Extended Bose–Hubbard model on the chain at filling 1/3

Each site of the infinite chain holds any number of bosons, n = b†b. A site has 2 neighbours.
H = −Σ_⟨ij⟩ K_ij + 2 Σ_⟨ij⟩ n_i n_j + Σ u_i, with K_ij = b_i†b_j + h.c. and u = (3/2)n(n − 1).
Bound e, the lowest energy per site at mean density ⟨n⟩ = 1/3.

Bounds and percentage ranges are rounded outwards (lower ends down, upper ends up). Gaps and other percentages come from the printed numbers.

Anderson's bound writes H as a sum of overlapping cluster Hamiltonians h, each at least its lowest level. A chemical potential handles the density: replacing u by v = u + 2n shifts e by 2/3. Each h conserves N = Σ n, so small N can be diagonalized (levels at or near the minimum are rounded down, to certified floors). For the tail of large N, h is bounded by a sum of one-site floors, since ±K_ij ≤ n_i + n_j, and n_i n_j ≥ 0.
A bond has h = −K₁₂ + 2n₁n₂ + ½(v₁ + v₂). On |1, 1⟩, |2, 0⟩ (symmetrized) it is [4, −2; −2, 7/2]. For N = 0…2 the lowest levels are 0, −0.0001, 1.734. For whole n the floor is 0.75n² − 0.75n ≥ 0 on each end, so h ≥ 0 for all N. So e ≥ −2/3 − 0.0001 ≥ −0.667.

Trial states bound e from above. The best Gutzwiller product of one-site states that was found has probabilities P(0), P(1), … ≈ 0.687, 0.294, 0.019, <0.001, … with |⟨b⟩| = 0.56. From its unrounded amplitudes, on-site energy 0.061, neighbours' interaction 0.222 and hopping −0.627 give e ≤ −0.344. Products of clusters of 2 sites, holding 1/2 of the bonds, give −0.413. Matrix-product states of bond dimension 2, 4, 8 and 12 give −0.515, −0.527, −0.528 and −0.528.

In the table, a cluster's bonds first have equal weights within a class, each with its share of its ends. Then each u, n, K_ij and n_i n_j gets its own weight. The chemical potential is optimized for every entry. Sectors up to the listed N are certified one by one, on symmetric states, which hold the lowest level by Perron–Frobenius. A star is all the bonds at one site. An asterisk means that the tail's floor is reached, so a higher N could do better. Gaps from the reweighted bounds to −0.528 are relative to T = 0.595, the size of the hopping energy in the matrix-product state.
clusters | sites | N ≤ | states in the largest sector | e ≥ (equal) | e ≥ (reweighted) | gap | seconds
bonds | 2 | 24 | 13 | −0.667 | −0.667 | 23% | 0.07
stars | 3 | 4 | 9 | −0.667 | −0.667 | 23% | 0.05
4 consecutive sites | 4 | 6 | 44 | −0.581 | −0.577* | 8.2% | 0.1
5 consecutive sites | 5 | 9 | 365 | −0.580 | −0.561* | 5.5% | 0.6
6 consecutive sites | 6 | 14 | 5832 | −0.588 | −0.560* | 5.4% | 2
7 consecutive sites | 7 | 16 | 37389 | −0.563 | −0.547 | 3.2% | 14
8 consecutive sites | 8 | 18 | 240460 | −0.562 | −0.543 | 2.5% | 120
9 consecutive sites | 9 | 15 | 245322 | −0.566 | −0.543* | 2.5% | 140
10 consecutive sites | 10 | 13 | 248710 | −0.565* | −0.545* | 2.9% | 64

Once averaged over the lattice's symmetries, a state has the same ⟨n⟩, ⟨u⟩ and ⟨K⟩ throughout each class, and reweighting exploits that. The optimum of the equally weighted 8 consecutive sites has these uncertified averages:
part | averages | its best share of the class's u or K
α: 2 sites of degree 1 | ⟨n⟩ = 0.42, ⟨u⟩ = 0.005 | 0.02
β: 2 sites of degree 2 | ⟨n⟩ = 0.38, ⟨u⟩ = 0.011 | 0.17
γ: 2 sites of degree 2 | ⟨n⟩ = 0.26, ⟨u⟩ = 0.015 | 0.35
δ: 2 sites of degree 2 | ⟨n⟩ = 0.33, ⟨u⟩ = 0.010 | 0.46
2 bonds α–β | ⟨K⟩ = 0.78 | 0.10
2 bonds β–γ | ⟨K⟩ = 0.54 | 0.26
2 bonds γ–δ | ⟨K⟩ = 0.50 | 0.41
1 bond δ–δ | ⟨K⟩ = 0.62 | 0.23
After reweighting, ⟨u⟩ = 0.013 to 0.015 on sites and ⟨K⟩ = 0.60 on bonds. Leaving the weights of n, of u or of the bonds unoptimized gives −0.545, −0.545 or −0.554. With all weights free, also making equivalent sites agree on every P(n) up to n = 4 adds nothing visible. Thus −0.543 ≤ e ≤ −0.528, and the Gutzwiller bound is too high by 30% to 34% of T.

With the hopping scaled by s, using reweighted 6 consecutive sites:
s | e ≥ | Gutzwiller e ≤ | its largest |⟨b⟩|
1/4 | −0.127 | −0.011 | 0.50
1/2 | −0.264 | −0.057 | 0.59
3/4 | −0.410 (limited by the tail) | −0.189 | 0.55
5/4 | −0.715 | −0.502 | 0.56
3/2 | −0.872 (limited by the tail) | −0.662 | 0.57
2 | −1.192 (limited by the tail) | −0.986 | 0.57
As e is concave in s, the true hopping energy at s = 1 is at least (−1.192 + 0.528)/1 = −0.664 and at most (−0.528 + 0.127)/0.75 < −0.534.